Barta's bound for the XY model on an 11-site fragment of the square lattice

For 11 spins 1/2, H = Σ (SᵢˣSⱼˣ + SᵢʸSⱼʸ) over 14 bonds: 1–2, 1–5, 2–3, 2–6, 3–7, 4–5, 4–8, 5–6, 5–9, 6–7, 8–9, 8–10, 9–11, 10–11. Bound the lowest energy E with total Sᶻ = 1/2, and the step from E to the lowest energy with Sᶻ = 3/2.

Bounds are rounded outwards (lower ones down, upper ones up) unless marked “about”, and the stars' minima are rounded down. Errors and the step's range come from the printed bounds.

Rotating the sublattice {2,5,7,8,11} by π about z (Marshall) makes every exchange element −1/2, so E ≥ min Hψ/ψ for any ψ > 0 on the 462 configurations with 5 spins down. If a counts antiparallel bonds, ψ = 1 has Hψ/ψ = −0.5a. As a is at most 14 and averages 14×2×5×6/(11×10) = 84/11, −7 ≤ E ≤ −3.818.

Take ψ = tᵃ with t = 1.19. Exchanging an antiparallel bond's spins adds −½t^(the change in a) to the diagonal energy. The worst configuration at each a:
a | configurations | down spins of the worst | Hψ/ψ
14 | 1 | {2,5,7,8,11} | −½(2t⁻² + 6t⁻³ + 4t⁻⁴ + 2t⁻⁵) ≥ −3.903
12 | 10 | {2,5,7,9,10} | −½(2 + 2t⁻¹ + 3t⁻² + 4t⁻³ + t⁻⁴) ≥ −4.336
11 | 14 | {2,5,7,8,9} | −½(t³ + t + t⁻¹ + 3t⁻² + 4t⁻³ + t⁻⁴) ≥ −4.354
10 | 34 | {3,5,6,9,10} | −½(2t² + 2 + 4t⁻¹ + 2t⁻²) ≥ −4.803
9 | 72 | {1,2,7,8,9} | −½(t² + 4t + 1 + 2t⁻¹ + t⁻²) ≥ −4.782
8 | 110 | {5,6,7,9,10} | −½(t⁴ + 3t² + 1 + 2t⁻¹ + t⁻²) ≥ −4.821
7 | 110 | {1,2,3,8,9} | −½(t⁴ + 2t² + 4t) ≥ −4.799
6 | 67 | {5,6,7,9,11} | −½(2t⁴ + 4t²) ≥ −4.838
5 | 28 | {3,4,7,8,10} | −½(2t⁴ + 2t³ + t²) ≥ −4.399
4 | 14 | {1,2,4,5,6} | −½(t⁵ + 3t³) ≥ −3.721
2 | 2 | {1,2,3,6,7} | −½(t³ + t²) ≥ −1.551
So E ≥ −4.838. Raising t worsens the row a = 6, and lowering it a = 10. Numerically, those values of a hold 4.1% and 16% of the true state's weight.

For comparison, a star of d bonds with Sᶻ = m has its lowest level at −Δ/4 − ½√((d+1)²/4 + (Δ² − 1)m²) if |m| ≤ (d − 1)/2, where Δ = 0 is the zz coupling. Its polarized states, at Δd/4, lie higher. H is the sum of the stars of 2, 3 and 4 bonds around {2,5,7,8,11}, with the minima −½√(1.5² − 1×0.5²), −4/4 and −½√(2.5² − 1×0.5²), so E ≥ −2×0.708 − 2×1 − 1.225 = −4.641.

The eigenvector certifies −4.24612 ≤ E ≤ −4.24611. Barta's and Rayleigh's bounds, each optimized, with parameters counted after symmetry and errors relative to that upper end:
  tᵃ (1 parameter): −4.804 (13%) and −4.118 (3.0%)
  a factor per bond and site (12 parameters): −4.577 (7.8%) and −4.148 (2.3%)
  + pairs at distance 2 (21 parameters, 0.1 s): −4.343 (2.3%) and −4.231 (0.36%)
  + all pairs (29 parameters, 0.1 s): −4.329 (2.0%) and −4.2436 (0.059%)
Rayleigh's best t is about 1.202, and at its unrounded value Barta's bound is about −5.0.

With 4 spins down, such functions give [−3.983, −3.9134]. So by them alone the step lies between −3.983 + 4.2436 = 0.2606 and −3.9134 + 4.329 = 0.4156. That sector's eigenvector certifies [−3.91545, −3.91544], and the two eigenvectors narrow the difference to [0.33066, 0.33068].